# Aronszajn's intermediate Hamiltonians, which keep a few squares of a positive perturbation: 3 electrons in 4 orbitals of MgAl at 3.05 Å

MgAl, with its nuclei 3.05 Å apart along z. We keep 3 electrons in 4 localized ROHF/cc-pVDZ orbitals of the doublet, and freeze the other 22. Filled in the mean field: 1 = σ(Mg–Al). Half filled: 2 = px(Al). Empty: 3 = py(Mg), 4 = px(Mg). The exchange integrals (pq|pq) listed below are rounded up, to keep the repulsion positive.

H = Σ h_pq E_pq + ½ Σ (pq|rs) (E_pq E_rs − δ_qr E_ps), where E_pq = a†_p↑ a_q↑ + a†_p↓ a_q↓. It is defined by these rounded integrals, in units of 5 millihartree, with h_pq = h_qp and (pq|rs) = (qp|rs) = (rs|pq). Any others are zero.
h11 = −145, h22 = −110, h33 = −107, h44 = −103, h24 = −6
(11|11) = 56, (11|22) = 35, (11|33) = 50, (11|44) = 49, (22|22) = 54, (22|33) = 30, (22|44) = 34, (33|33) = 52, (33|44) = 44, (44|44) = 48
(12|12) = 2, (13|13) = 11, (14|14) = 10, (23|23) = 1, (24|24) = 5, (34|34) = 3
(11|24) = 5, (22|24) = −7, (33|24) = 5, (44|24) = 4
(12|14) = 3, (23|34) = 1

Proved bounds are rounded outwards, and the gaps between them come from the printed numbers. Means, estimates and other approximate numbers below are rounded one at a time, so a list of them can miss its exact total in the last digit, and one that shows as zero may just be small.

Let E be the lowest energy of 3 electrons in a doublet. The plan is to write H = B + V, where B's spectrum is known and V is positive, and then to keep just enough of V. We use the whole space to decide what to keep. But the proof needs V's action on only a few states, so it also works when there are infinitely many, provided that B has only finitely many levels, and no continuum, below E. Write n1 = E_11, T12 = E_12 + E_21 and so on.

## A trial state

H is small enough to diagonalize numerically, so we use the ground state and its energy to choose a short trial state, allowing up to nine configurations and 30 determinants in all. For an upper bound, mix these configurations, where |2↑00⟩ means a†_1↑ a†_1↓ a†_2↑ acting on the vacuum, and so on:
φ1 = |2↑00⟩
φ2 = |0↑20⟩
φ3 = |0↑02⟩
φ4 = |020↑⟩
φ5 = |200↑⟩
The determinant |2↑00⟩ has the energy −2·145 − 110 + 56 + 2·35 − 2 = −276. By the Slater–Condon rules, the lower triangle of ⟨φi|H + 276|φj⟩ is
φ1: 0
φ2: 11, 63
φ3: 10, 3, 71
φ4: −3, −1, 9, 70
φ5: 1, 0, −3, 2, 27
Take ψ = 50 φ1 − 8 φ2 − 7 φ3 + 3 φ4 − 3 φ5. Then ⟨ψ|H + 276|ψ⟩ = −8772 and ⟨ψ|ψ⟩ = 2631, so E ≤ −276 − 8772/2631 ≤ −279.33.

## Choosing the solvable part

Taking V to be the whole repulsion would leave a lowest energy of about −403, which is far too low. So put only the repulsion of the density's fluctuation into V. That is ½ Σ (pq|rs) δE_pq δE_rs, with each δE measured from its mean in φ1, and an exact Cholesky factorization shows that it is a sum of squares. What it leaves of H is
−209 − 37.5 n1 − 17 n2 − 10.5 n3 − 4 n4 − 3.5 T24
Squaring a_p ± a_q and its adjoint bounds each ±T_pq by n_p + n_q, by 4 − n_p − n_q, and so by 2. Use the first if φ1 has fewer than two electrons in p and q, the second if it has more, and otherwise 2. Putting those squares into V too leaves
B = −209 − 37.5 n1 − 20.5 n2 − 10.5 n3 − 7.5 n4

From here on, measure energies from −276, so that the upper bound from ψ is −3.33. With the occupations written in a row, the lowest of B's 20 doublet levels are
−28.5 for 2100, −18.5 for 2010, −15.5 for 2001, −11.5 for 1200, −1.5 for 1110 (two states), 1.5 for 1101 (two states), 8.5 for 1020
Each square that we keep will have rank one, so adding it to B can lift only one level past a given energy. So a tight bound needs a square for each level of B below E. If no level lies between E and the energy of ψ, that is four squares.

## Keeping one square

Since V = H − B is positive, the Cauchy–Schwarz inequality gives V ≥ V|ψ⟩⟨ψ|V/⟨ψ|V|ψ⟩. More generally, for several states u,
V ≥ Σ V|u_j⟩ (S⁻¹)_jk ⟨u_k|V, with S_jk = ⟨u_j|V|u_k⟩,
because the difference is (1 − R)† V (1 − R), for R = Σ |u_j⟩ (S⁻¹)_jk ⟨u_k|V. Call B plus the right-hand side H′. It acts on each u just as H does, so it is best to start with a good trial state.
For the normalized ψ, V has a mean of about 22.5, and Vψ has a length of about 25.3, with 93% of its weight on 2100, 3.3% on 0102 and 3.0% on 0120, leaving out any smaller parts.

The lowest levels of H′ are now about −18.50, −15.54 and −11.50. In its lowest state, the part of V that has been left out has a mean of about 42.50.

## The second square

Let w be the lowest state of H′, normalized, and V′ the part of V that is left out. Adding a state χ to the u raises the energy of w by ⟨χ|V′|w⟩²/⟨χ|V′|χ⟩, but the lowest level can't rise past the present second one. For each new square, we evaluate that formula for every configuration of up to six determinants that the u don't already span. The leading candidates are those in the top three, either by that formula or by their weight in w. Here are the leading candidates out of 20 configurations, with computed values.

|2↑00⟩: weight 0.000 in w, raises its energy by 0.00, new lowest level −18.50
|20↑0⟩: weight 1.000 in w, raises its energy by 42.50, new lowest level −15.54
|200↑⟩: weight 0.000 in w, raises its energy by 0.00, new lowest level −18.50
2|0↑↑↓⟩ − |0↑↓↑⟩ − |0↓↑↑⟩: weight 0.000 in w, raises its energy by 0.35, new lowest level −18.32
|00↑2⟩: weight 0.000 in w, raises its energy by 1.83, new lowest level −17.56

Take χ1 = |20↑0⟩. For the normalized χ1, V has a mean of about 42.5, and Vχ1 has a length of about 43.9, with 94% of its weight on 2010 and 5.2% on 0012, leaving out any smaller parts.

The lowest levels of H′ are now about −15.54, −11.50 and −3.35. In its lowest state, the part of V that has been left out has a mean of about 42.56.

## The third square

|2↑00⟩: weight 0.007 in w, raises its energy by 2.44, new lowest level −14.21
|200↑⟩: weight 0.993 in w, raises its energy by 42.55, new lowest level −11.50
|0↑20⟩: weight 0.000 in w, raises its energy by 0.01, new lowest level −15.54
|002↑⟩: weight 0.000 in w, raises its energy by 2.12, new lowest level −14.53

Take χ2 = |200↑⟩. For the normalized χ2, V has a mean of about 42.5, and Vχ2 has a length of about 44.1, with 93% of its weight on 2001 and 6.2% on 0021, leaving out any smaller parts.

The lowest levels of H′ are now about −11.50, −3.36 and −1.50. In its lowest state, the part of V that has been left out has a mean of about 44.50.

## The fourth square

|2↑00⟩: weight 0.000 in w, raises its energy by 0.00, new lowest level −11.50
|↑200⟩: weight 1.000 in w, raises its energy by 44.50, new lowest level −3.36
|↑↓↑0⟩ − |↓↑↑0⟩: weight 0.000 in w, raises its energy by 0.00, new lowest level −11.50
|↑↓0↑⟩ − |↓↑0↑⟩: weight 0.000 in w, raises its energy by 3.38, new lowest level −10.53
2|↑↑0↓⟩ − |↑↓0↑⟩ − |↓↑0↑⟩: weight 0.000 in w, raises its energy by 2.40, new lowest level −10.94

Take χ3 = |↑200⟩. For the normalized χ3, V has a mean of about 44.5, and Vχ3 has a length of about 46.9, with 90% of its weight on 1200 and 8.8% on 1101, leaving out any smaller parts.

The lowest levels of H′ are now about −3.36, −1.50 and −1.50. In its lowest state, the part of V that has been left out has a mean of about 0.03.
The lowest level is now within about 12% of the upper bound, which is our rule for stopping.

## Proving the bound

Completing squares in two different orders shows that the number of levels of H′ below L is the number of levels of B below L, less the number of negative eigenvalues of the Weinstein–Aronszajn matrix
W_jk = S_jk + ⟨u_j|V (B − L)⁻¹ V|u_k⟩.
Take L = −3.36, which has four levels of B below it. With the states as written, and not normalized, the lower triangle of W is about
ψ: −25.2
χ1: 0, −73.8
χ2: 38.6, 0, −103
χ3: 0, 0, 0, −157
Gaussian elimination in exact arithmetic, on the unrounded matrix, gives pivots of about −25, −74, −44 and −157, of which four are negative. So H′ has no level below L, and E ≥ −276 − 3.36 = −279.36.

## Result

So −279.36 ≤ E ≤ −279.33 is proved for this Hamiltonian. The window is 0.03 wide (about 0.15 millihartree), against the 3.33 by which the upper bound lies below the mean-field determinant. Diagonalizing in floating point gives E ≈ −279.34, which isn't part of the proof.

# The same method for 3 electrons in 4 orbitals of MgAl at 6.20 Å

MgAl, with its nuclei 6.20 Å apart along z. We keep 3 electrons in 4 localized ROHF/cc-pVDZ orbitals of the doublet, and freeze the other 22. Filled in the mean field: 1 = s(Mg). Half filled: 2 = px(Al). Empty: 3 = py(Mg), 4 = px(Mg). The exchange integrals (pq|pq) listed below are rounded up, to keep the repulsion positive.

H = Σ h_pq E_pq + ½ Σ (pq|rs) (E_pq E_rs − δ_qr E_ps), where E_pq = a†_p↑ a_q↑ + a†_p↓ a_q↓. It is defined by these rounded integrals, in units of 5 millihartree, with h_pq = h_qp and (pq|rs) = (qp|rs) = (rs|pq). Any others are zero.
h11 = −123, h22 = −75, h33 = −93, h44 = −93, h24 = −1
(11|11) = 56, (11|22) = 17, (11|33) = 51, (11|44) = 51, (22|22) = 58, (22|33) = 16, (22|44) = 16, (33|33) = 51, (33|44) = 45, (44|44) = 51
(13|13) = 12, (14|14) = 12, (24|24) = 1, (34|34) = 3
(22|24) = −1

Let E be the lowest energy of 3 electrons in a doublet.

## A trial state

H is small enough to diagonalize numerically, so we use the ground state and its energy to choose a short trial state, allowing up to nine configurations and 30 determinants in all. For an upper bound, mix these configurations, where |2↑00⟩ means a†_1↑ a†_1↓ a†_2↑ acting on the vacuum, and so on:
φ1 = |2↑00⟩
φ2 = |0↑02⟩
φ3 = |0↑20⟩
The determinant |2↑00⟩ has the energy −2·123 − 75 + 56 + 2·17 = −231. By the Slater–Condon rules, the lower triangle of ⟨φi|H + 231|φj⟩ is
φ1: 0
φ2: 12, 52
φ3: 12, 3, 53
Take ψ = 10 φ1 − 2 φ2 − 2 φ3. Then ⟨ψ|H + 231|ψ⟩ = −516 and ⟨ψ|ψ⟩ = 108, so E ≤ −231 − 516/108 ≤ −235.77.

## Choosing the solvable part

Taking V to be the whole repulsion would leave a lowest energy of about −339, which is far too low. So put only the repulsion of the density's fluctuation into V. That is ½ Σ (pq|rs) δE_pq δE_rs, with each δE measured from its mean in φ1, and an exact Cholesky factorization shows that it is a sum of squares. What it leaves of H is
−175 − 34 n1 − 12.5 n2 − 8 n3 − 8.5 n4 − 1.5 T24
Squaring a_p ± a_q and its adjoint bounds each ±T_pq by n_p + n_q, by 4 − n_p − n_q, and so by 2. Use the first if φ1 has fewer than two electrons in p and q, the second if it has more, and otherwise 2. Putting those squares into V too leaves
B = −175 − 34 n1 − 14 n2 − 8 n3 − 10 n4

From here on, measure energies from −231, so that the upper bound from ψ is −4.77. With the occupations written in a row, the lowest of B's 20 doublet levels are
−26 for 2100, −22 for 2001, −20 for 2010, −6 for 1200, −2 for 1101 (two states), 0 for 1110 (two states), 2 for 1002
Each square that we keep will have rank one, so adding it to B can lift only one level past a given energy. So a tight bound needs a square for each level of B below E. If no level lies between E and the energy of ψ, that is four squares.

## Keeping one square

For the normalized ψ, V has a mean of about 17.5, and Vψ has a length of about 21.9, with 87% of its weight on 2100, 7.0% on 0120 and 5.7% on 0102, leaving out any smaller parts.

The lowest levels of H′ are now about −22.01, −20.00 and −6.00. In its lowest state, the part of V that has been left out has a mean of about 59.77.

## The second square

Here are the leading candidates out of 20 configurations, with computed values.

|2↑00⟩: weight 0.003 in w, raises its energy by 0.02, new lowest level −22.00
|200↑⟩: weight 0.997 in w, raises its energy by 59.76, new lowest level −20.00
|0↑20⟩: weight 0.000 in w, raises its energy by 0.01, new lowest level −22.00
|002↑⟩: weight 0.000 in w, raises its energy by 2.39, new lowest level −20.91

Take χ1 = |200↑⟩. For the normalized χ1, V has a mean of about 60.0, and Vχ1 has a length of about 61.2, with 96% of its weight on 2001 and 3.8% on 0021, leaving out any smaller parts.

The lowest levels of H′ are now about −20.00, −6.00 and −4.81. In its lowest state, the part of V that has been left out has a mean of about 58.00.

## The third square

|2↑00⟩: weight 0.000 in w, raises its energy by 0.00, new lowest level −20.00
|20↑0⟩: weight 1.000 in w, raises its energy by 58.00, new lowest level −6.00
|↑200⟩: weight 0.000 in w, raises its energy by 0.00, new lowest level −20.00
|00↑2⟩: weight 0.000 in w, raises its energy by 2.32, new lowest level −19.00

Take χ2 = |20↑0⟩. For the normalized χ2, V has a mean of about 58.0, and Vχ2 has a length of about 59.2, with 96% of its weight on 2010 and 4.1% on 0012, leaving out any smaller parts.

The lowest levels of H′ are now about −6.00, −4.81 and −2.00. In its lowest state, the part of V that has been left out has a mean of about 56.00.

## The fourth square

|2↑00⟩: weight 0.000 in w, raises its energy by 0.00, new lowest level −6.00
|↑200⟩: weight 1.000 in w, raises its energy by 56.00, new lowest level −4.81
|↑↓↑0⟩ − |↓↑↑0⟩: weight 0.000 in w, raises its energy by 0.00, new lowest level −6.00
|↑↓0↑⟩ − |↓↑0↑⟩: weight 0.000 in w, raises its energy by 0.10, new lowest level −5.99
2|↑↑0↓⟩ − |↑↓0↑⟩ − |↓↑0↑⟩: weight 0.000 in w, raises its energy by 0.18, new lowest level −5.98

Take χ3 = |↑200⟩. For the normalized χ3, V has a mean of about 56.0, and Vχ3 has a length of about 56.1, with 99.7% of its weight on 1200, leaving out any smaller parts.

The lowest levels of H′ are now about −4.81, −2.01 and −2.00. In its lowest state, the part of V that has been left out has a mean of about 0.03.
The lowest level is now within about 12% of the upper bound, which is our rule for stopping.

## Proving the bound

Take L = −4.82, which has four levels of B below it. With the states as written, and not normalized, the lower triangle of W is about
ψ: −9.474
χ1: 35.62, −145.5
χ2: 0, 0, −159.2
χ3: 0, 0, 0, −2599
Gaussian elimination in exact arithmetic, on the unrounded matrix, gives pivots of about −9.5, −12, −159 and −2599, of which four are negative. So H′ has no level below L, and E ≥ −231 − 4.82 = −235.82.

## Result

So −235.82 ≤ E ≤ −235.77 is proved for this Hamiltonian. The window is 0.05 wide (about 0.25 millihartree), against the 4.77 by which the upper bound lies below the mean-field determinant. Diagonalizing in floating point gives E ≈ −235.80, which isn't part of the proof.

# The same method for one C–H σ bond and one C–O π bond of cyclopropanone

Cyclopropanone (C₃H₄O, SMILES O=C1CC1, with its heavy atoms numbered from the left). Bond lengths in Å: O–C2 1.19; C4–H8 1.08. We keep 4 electrons in 4 localized RHF/6-31G orbitals, and freeze the other 26. Filled in the mean field: 1 = π(O–C2), 2 = σ(C4–H8). Empty: 3 = σ*(C4–H8), 4 = π*(O–C2). The exchange integrals (pq|pq) listed below are rounded up, to keep the repulsion positive.

H = Σ h_pq E_pq + ½ Σ (pq|rs) (E_pq E_rs − δ_qr E_ps), where E_pq = a†_p↑ a_q↑ + a†_p↓ a_q↓. It is defined by these rounded integrals, in units of 10 millihartree, with h_pq = h_qp and (pq|rs) = (qp|rs) = (rs|pq). Any others are zero.
h11 = −153, h22 = −180, h33 = −89, h44 = −114, h12 = −2, h14 = −2, h23 = −5, h24 = −1, h34 = 5
(11|11) = 58, (11|22) = 21, (11|33) = 20, (11|44) = 53, (22|22) = 68, (22|33) = 64, (22|44) = 25, (33|33) = 65, (33|44) = 24, (44|44) = 57
(12|12) = 1, (13|13) = 1, (14|14) = 17, (23|23) = 16, (24|24) = 1, (34|34) = 1
(11|12) = 1, (11|13) = −2, (11|14) = 10, (11|23) = 2, (11|24) = −2, (11|34) = −1, (22|12) = −1, (22|13) = 1, (22|14) = −4, (22|24) = 4, (22|34) = 1, (33|12) = −1, (33|13) = 1, (33|14) = −4, (33|23) = −1, (33|24) = 4, (33|34) = 1, (44|12) = 1, (44|13) = −1, (44|14) = −1, (44|23) = 3, (44|24) = −2
(12|14) = −1, (12|23) = 1, (13|14) = −1, (13|23) = −1, (14|23) = −1, (14|34) = −1, (23|34) = 1

Let E be the lowest energy of 4 electrons in a singlet.

## A trial state

H is small enough to diagonalize numerically, so we use the ground state and its energy to choose a short trial state, allowing up to nine configurations and 30 determinants in all. For an upper bound, mix these configurations, where |↑20↓⟩ means a†_1↑ a†_2↑ a†_2↓ a†_4↓ acting on the vacuum, and so on:
φ1 = |2200⟩
φ2 = |0202⟩
φ3 = |2020⟩
φ4 = |↑20↓⟩ − |↓20↑⟩
φ5 = |0022⟩
φ6 = |02↑↓⟩ − |02↓↑⟩
φ7 = |↑2↓0⟩ − |↓2↑0⟩
φ8 = |↑↓20⟩ − |↓↑20⟩
φ9 = 2|↑↑↓↓⟩ − |↑↓↑↓⟩ − |↑↓↓↑⟩ − |↓↑↑↓⟩ − |↓↑↓↑⟩ + 2|↓↓↑↑⟩
The determinant |2200⟩ has the energy −2·153 − 2·180 + 58 + 68 + 4·21 − 2·1 = −458. By the Slater–Condon rules, the lower triangle of ⟨φi|H + 458|φj⟩ is
φ1: 0
φ2: 17, 93
φ3: 16, 0, 175
φ4: 0, −22, 0, 118
φ5: 0, 16, 17, 0, 268
φ6: −2, 14, 0, −2, 0, 298
φ7: −2, −2, −2, 10, 0, −28, 196
φ8: 2, 0, −4, −2, 0, 2, 8, 370
φ9: −6, −6, −6, 0, −6, −6, −24, 6, 1734
Take ψ = 500 φ1 − 93 φ2 − 45 φ3 − 16 φ4 + 8 φ5 + 8 φ6 + 6 φ7 − 3 φ8 + φ9. Then ⟨ψ|H + 458|ψ⟩ = −1227368 and ⟨ψ|ψ⟩ = 261480, so E ≤ −458 − 1227368/261480 ≤ −462.69.

## Choosing the solvable part

Taking V to be the whole repulsion would leave a lowest energy of about −667, which is far too low. So put only the repulsion of the density's fluctuation into V. That is ½ Σ (pq|rs) δE_pq δE_rs, with each δE measured from its mean in φ1, and an exact Cholesky factorization shows that it is a sum of squares. What it leaves of H is
−336 − 33.5 n1 − 45 n2 + 37.5 n3 + 4 n4 − 1.5 T12 − 1.5 T13 + 5.5 T14 − 0.5 T23 + 2 T24 + 5 T34
Squaring a_p ± a_q and its adjoint bounds each ±T_pq by n_p + n_q, by 4 − n_p − n_q, and so by 2. Use the first if φ1 has fewer than two electrons in p and q, the second if it has more, and otherwise 2. Putting those squares into V too leaves
B = −361 − 32 n1 − 43.5 n2 + 32.5 n3 − n4

From here on, measure energies from −458, so that the upper bound from ψ is −4.69. With the occupations written in a row, the lowest of B's 20 singlet levels are
−54 for 2200, −23 for 1201, −11.5 for 2101, 8 for 0202, 10.5 for 1210, 19.5 for 1102
Each square that we keep will have rank one, so adding it to B can lift only one level past a given energy. So a tight bound needs a square for each level of B below E. If no level lies between E and the energy of ψ, that is three squares.

## Keeping one square

For the normalized ψ, V has a mean of about 45.9, and Vψ has a length of about 49.3, with 96% of its weight on 2200 and 3.4% on 2020, leaving out any smaller parts.

The lowest levels of H′ are now about −23.02, −11.52 and −4.76. In its lowest state, the part of V that has been left out has a mean of about 81.98.

## The second square

Here are the leading candidates out of 20 configurations, with computed values.

|2200⟩: weight 0.002 in w, raises its energy by 0.22, new lowest level −22.95
|2020⟩: weight 0.000 in w, raises its energy by 0.00, new lowest level −23.02
|↑20↓⟩ − |↓20↑⟩: weight 0.998 in w, raises its energy by 81.98, new lowest level −11.52
|↑02↓⟩ − |↓02↑⟩: weight 0.000 in w, raises its energy by 2.45, new lowest level −21.60
|0202⟩: weight 0.000 in w, raises its energy by 2.68, new lowest level −22.33

Take χ1 = |↑20↓⟩ − |↓20↑⟩. For the normalized χ1, V has a mean of about 82.0, and Vχ1 has a length of about 85.2, with 93% of its weight on 1201, 3.5% on 1021 and 3.3% on 0202, leaving out any smaller parts.

The lowest levels of H′ are now about −11.52, −4.76 and 6.74. In its lowest state, the part of V that has been left out has a mean of about 83.20.

## The third square

|2200⟩: weight 0.004 in w, raises its energy by 0.07, new lowest level −11.51
|2↑↓0⟩ − |2↓↑0⟩: weight 0.000 in w, raises its energy by 0.33, new lowest level −11.43
|2↑0↓⟩ − |2↓0↑⟩: weight 0.996 in w, raises its energy by 83.20, new lowest level −4.79
|2002⟩: weight 0.000 in w, raises its energy by 0.40, new lowest level −11.45
|0202⟩: weight 0.000 in w, raises its energy by 0.04, new lowest level −11.52

Take χ2 = |2↑0↓⟩ − |2↓0↑⟩. For the normalized χ2, V has a mean of about 83.5, and Vχ2 has a length of about 84.3, with 98% of its weight on 2101, leaving out any smaller parts.

The lowest levels of H′ are now about −4.79, 6.73 and 10.39. In its lowest state, the part of V that has been left out has a mean of about 0.25.
The lowest level is now within about 12% of the upper bound, which is our rule for stopping.

## Proving the bound

Take L = −4.79, which has three levels of B below it. With the states as written, and not normalized, the lower triangle of W is about
ψ: −7628
χ1: −168, −529
χ2: 3456, −35.7, −1904
Gaussian elimination in exact arithmetic, on the unrounded matrix, gives pivots of about −7628, −526 and −314, of which three are negative. So H′ has no level below L, and E ≥ −458 − 4.79 = −462.79.

## Result

So −462.79 ≤ E ≤ −462.69 is proved for this Hamiltonian. The window is 0.10 wide (about 1.0 millihartree), against the 4.69 by which the upper bound lies below the mean-field determinant. Diagonalizing in floating point gives E ≈ −462.72, which isn't part of the proof.

# The same method for one C–H σ bond and one C–O π bond of cyclopropanone with its C4–H8 bond stretched to 1.75 Å

Cyclopropanone (C₃H₄O, SMILES O=C1CC1, with its heavy atoms numbered from the left), with its C4–H8 bond stretched from 1.08 to 1.75 Å. Bond lengths in Å: O–C2 1.19. We keep 4 electrons in 4 localized RHF/6-31G orbitals, and freeze the other 26. Filled in the mean field: 1 = π(O–C2), 2 = σ(C4–H8). Empty: 3 = σ*(C4–H8), 4 = π*(O–C2). The exchange integrals (pq|pq) listed below are rounded up, to keep the repulsion positive.

H = Σ h_pq E_pq + ½ Σ (pq|rs) (E_pq E_rs − δ_qr E_ps), where E_pq = a†_p↑ a_q↑ + a†_p↓ a_q↓. It is defined by these rounded integrals, in millihartree, with h_pq = h_qp and (pq|rs) = (qp|rs) = (rs|pq). Any others are zero.
h11 = −1503, h22 = −1367, h33 = −1036, h44 = −1104, h12 = −33, h13 = 5, h14 = −29, h23 = −64, h24 = 16, h34 = 40
(11|11) = 577, (11|22) = 194, (11|33) = 195, (11|44) = 528, (22|22) = 499, (22|33) = 503, (22|44) = 229, (33|33) = 542, (33|44) = 232, (44|44) = 565
(12|12) = 4, (13|13) = 4, (14|14) = 162, (23|23) = 161, (24|24) = 10, (34|34) = 5
(11|12) = 8, (11|13) = −26, (11|14) = 96, (11|23) = 30, (11|24) = −31, (11|34) = −6, (22|12) = −10, (22|13) = 16, (22|14) = −35, (22|23) = 2, (22|24) = 34, (22|34) = 12, (33|12) = −10, (33|13) = 18, (33|14) = −35, (33|24) = 35, (33|34) = 14, (44|12) = 17, (44|13) = −20, (44|14) = −4, (44|23) = 46, (44|24) = −35, (44|34) = 2
(12|13) = −1, (12|14) = −13, (12|23) = 11, (12|24) = −4, (12|34) = 1, (13|14) = −10, (13|23) = −8, (13|24) = 3, (14|23) = −12, (14|24) = 4, (14|34) = −11, (23|34) = 22, (24|34) = 2

Let E be the lowest energy of 4 electrons in a singlet.

## A trial state

H is small enough to diagonalize numerically, so we use the ground state and its energy to choose a short trial state, allowing up to nine configurations and 30 determinants in all. For an upper bound, mix these configurations, where |↑20↓⟩ means a†_1↑ a†_2↑ a†_2↓ a†_4↓ acting on the vacuum, and so on:
φ1 = |2200⟩
φ2 = |2020⟩
φ3 = |0202⟩
φ4 = |0022⟩
φ5 = |↑20↓⟩ − |↓20↑⟩
φ6 = |02↑↓⟩ − |02↓↑⟩
φ7 = |↑↓20⟩ − |↓↑20⟩
φ8 = |↑↑↓↓⟩ − |↑↓↓↑⟩ − |↓↑↑↓⟩ + |↓↓↑↑⟩
φ9 = |20↑↓⟩ − |20↓↑⟩
The determinant |2200⟩ has the energy −2·1503 − 2·1367 + 577 + 499 + 4·194 − 2·4 = −3896. By the Slater–Condon rules, the lower triangle of ⟨φi|H + 3896|φj⟩ is
φ1: 0
φ2: 161, 709
φ3: 162, 0, 914
φ4: 0, 162, 161, 1641
φ5: 2, 0, −198, 0, 1152
φ6: −20, 0, 132, 0, −10, 2102
φ7: 16, −74, 0, 8, −44, 28, 1850
φ8: −36, −22, −22, −36, 18, −104, 160, 2460
φ9: 0, 104, 0, 20, −22, 8, −2, 4, 1688
Take ψ = 100 φ1 − 22 φ2 − 18 φ3 + 4 φ4 − 3 φ5 + 2 φ6 − 2 φ7 + φ8 + φ9. Then ⟨ψ|H + 3896|ψ⟩ = −712312 and ⟨ψ|ψ⟩ = 10864, so E ≤ −3896 − 712312/10864 ≤ −3961.5.

## Choosing the solvable part

Taking V to be the whole repulsion would leave a lowest energy of about −5774, which is far too low. So put only the repulsion of the density's fluctuation into V. That is ½ Σ (pq|rs) δE_pq δE_rs, with each δE measured from its mean in φ1, and an exact Cholesky factorization shows that it is a sum of squares. What it leaves of H is
−2928 − 334.5 n1 − 318 n2 + 4 n3 + 39 n4 − 34 T12 − 11 T13 + 49 T14 − 1.5 T23 + 18 T24 + 49 T34
Squaring a_p ± a_q and its adjoint bounds each ±T_pq by n_p + n_q, by 4 − n_p − n_q, and so by 2. Use the first if φ1 has fewer than two electrons in p and q, the second if it has more, and otherwise 2. Putting those squares into V too leaves
B = −3223 − 300.5 n1 − 284 n2 − 45 n3 − 10 n4

From here on, measure energies from −3896, so that the upper bound from ψ is −65.5. With the occupations written in a row, the lowest of B's 20 singlet levels are
−496 for 2200, −257 for 2110, −240.5 for 1210, −222 for 2101, −205.5 for 1201, −18 for 2020, −1.5 for 1120, 15 for 0220
Each square that we keep will have rank one, so adding it to B can lift only one level past a given energy. So a tight bound needs a square for each level of B below E. If no level lies between E and the energy of ψ, that is five squares.

## Keeping one square

For the normalized ψ, V has a mean of about 389, and Vψ has a length of about 415, with 99% of its weight on 2200, leaving out any smaller parts.

The lowest levels of H′ are now about −257.0, −240.5 and −222.3. In its lowest state, the part of V that has been left out has a mean of about 754.9.

## The second square

Here are the leading candidates out of 20 configurations, with computed values.

|2200⟩: weight 0.000 in w, raises its energy by 0.1, new lowest level −257.0
|2↑↓0⟩ − |2↓↑0⟩: weight 1.000 in w, raises its energy by 754.9, new lowest level −240.5
|2↑0↓⟩ − |2↓0↑⟩: weight 0.000 in w, raises its energy by 3.3, new lowest level −256.9
|0↑↓2⟩ − |0↓↑2⟩: weight 0.000 in w, raises its energy by 23.9, new lowest level −249.1

Take χ1 = |2↑↓0⟩ − |2↓↑0⟩. For the normalized χ1, V has a mean of about 755, and Vχ1 has a length of about 776, with 95% of its weight on 2110 and 4.4% on 0112, leaving out any smaller parts.

The lowest levels of H′ are now about −240.5, −222.5 and −205.7. In its lowest state, the part of V that has been left out has a mean of about 788.1.

## The third square

|2200⟩: weight 0.000 in w, raises its energy by 0.1, new lowest level −240.5
|2↑0↓⟩ − |2↓0↑⟩: weight 0.000 in w, raises its energy by 0.1, new lowest level −240.5
|↑2↓0⟩ − |↓2↑0⟩: weight 0.998 in w, raises its energy by 788.1, new lowest level −222.5
|↑↓↑↓⟩ − |↑↓↓↑⟩ − |↓↑↑↓⟩ + |↓↑↓↑⟩: weight 0.000 in w, raises its energy by 9.0, new lowest level −238.3
|02↑↓⟩ − |02↓↑⟩: weight 0.000 in w, raises its energy by 17.0, new lowest level −236.8

Take χ2 = |↑2↓0⟩ − |↓2↑0⟩. For the normalized χ2, V has a mean of about 791, and Vχ2 has a length of about 811, with 95% of its weight on 1210 and 2.6% on 0211, leaving out any smaller parts.

The lowest levels of H′ are now about −222.5, −205.9 and −68.1. In its lowest state, the part of V that has been left out has a mean of about 727.6.

## The fourth square

|2200⟩: weight 0.003 in w, raises its energy by 2.8, new lowest level −221.8
|2↑0↓⟩ − |2↓0↑⟩: weight 0.992 in w, raises its energy by 727.4, new lowest level −205.9
|2002⟩: weight 0.000 in w, raises its energy by 6.1, new lowest level −221.5
|↑20↓⟩ − |↓20↑⟩: weight 0.000 in w, raises its energy by 1.5, new lowest level −222.4
|↑↓↑↓⟩ − |↑↓↓↑⟩ − |↓↑↑↓⟩ + |↓↑↓↑⟩: weight 0.000 in w, raises its energy by 3.0, new lowest level −221.7

Take χ3 = |2↑0↓⟩ − |2↓0↑⟩. For the normalized χ3, V has a mean of about 735, and Vχ3 has a length of about 748, with 97% of its weight on 2101 and 1.7% on 2002, leaving out any smaller parts.

The lowest levels of H′ are now about −205.9, −68.5 and −17.0. In its lowest state, the part of V that has been left out has a mean of about 771.2.

## The fifth square

|2200⟩: weight 0.002 in w, raises its energy by 1.3, new lowest level −205.6
|↑20↓⟩ − |↓20↑⟩: weight 0.991 in w, raises its energy by 771.1, new lowest level −68.5
|↑02↓⟩ − |↓02↑⟩: weight 0.000 in w, raises its energy by 25.1, new lowest level −198.1
|0202⟩: weight 0.000 in w, raises its energy by 22.3, new lowest level −200.3

Take χ4 = |↑20↓⟩ − |↓20↑⟩. For the normalized χ4, V has a mean of about 782, and Vχ4 has a length of about 814, with 92% of its weight on 1201, 3.9% on 1021 and 3.0% on 0202, leaving out any smaller parts.

The lowest levels of H′ are now about −68.5, −17.0 and −2.7. In its lowest state, the part of V that has been left out has a mean of about 31.0.
The lowest level is now within about 12% of the upper bound, which is our rule for stopping.

## Proving the bound

Take L = −68.5, which has five levels of B below it. With the states as written, and not normalized, the lower triangle of W is about
ψ: −4982
χ1: −331, −4429
χ2: 2022, −435, −5175
χ3: 4436, −759, −207, −5301
χ4: −114, 340, −860, −531, −6957
Gaussian elimination in exact arithmetic, on the unrounded matrix, gives pivots of about −4982, −4407, −4281, −401 and −3697, of which five are negative. So H′ has no level below L, and E ≥ −3896 − 68.5 = −3964.5.

## Result

So −3964.5 ≤ E ≤ −3961.5 is proved for this Hamiltonian. The window is 3.0 millihartree wide, against the 65.5 by which the upper bound lies below the mean-field determinant. Diagonalizing in floating point gives E ≈ −3962.1, which isn't part of the proof.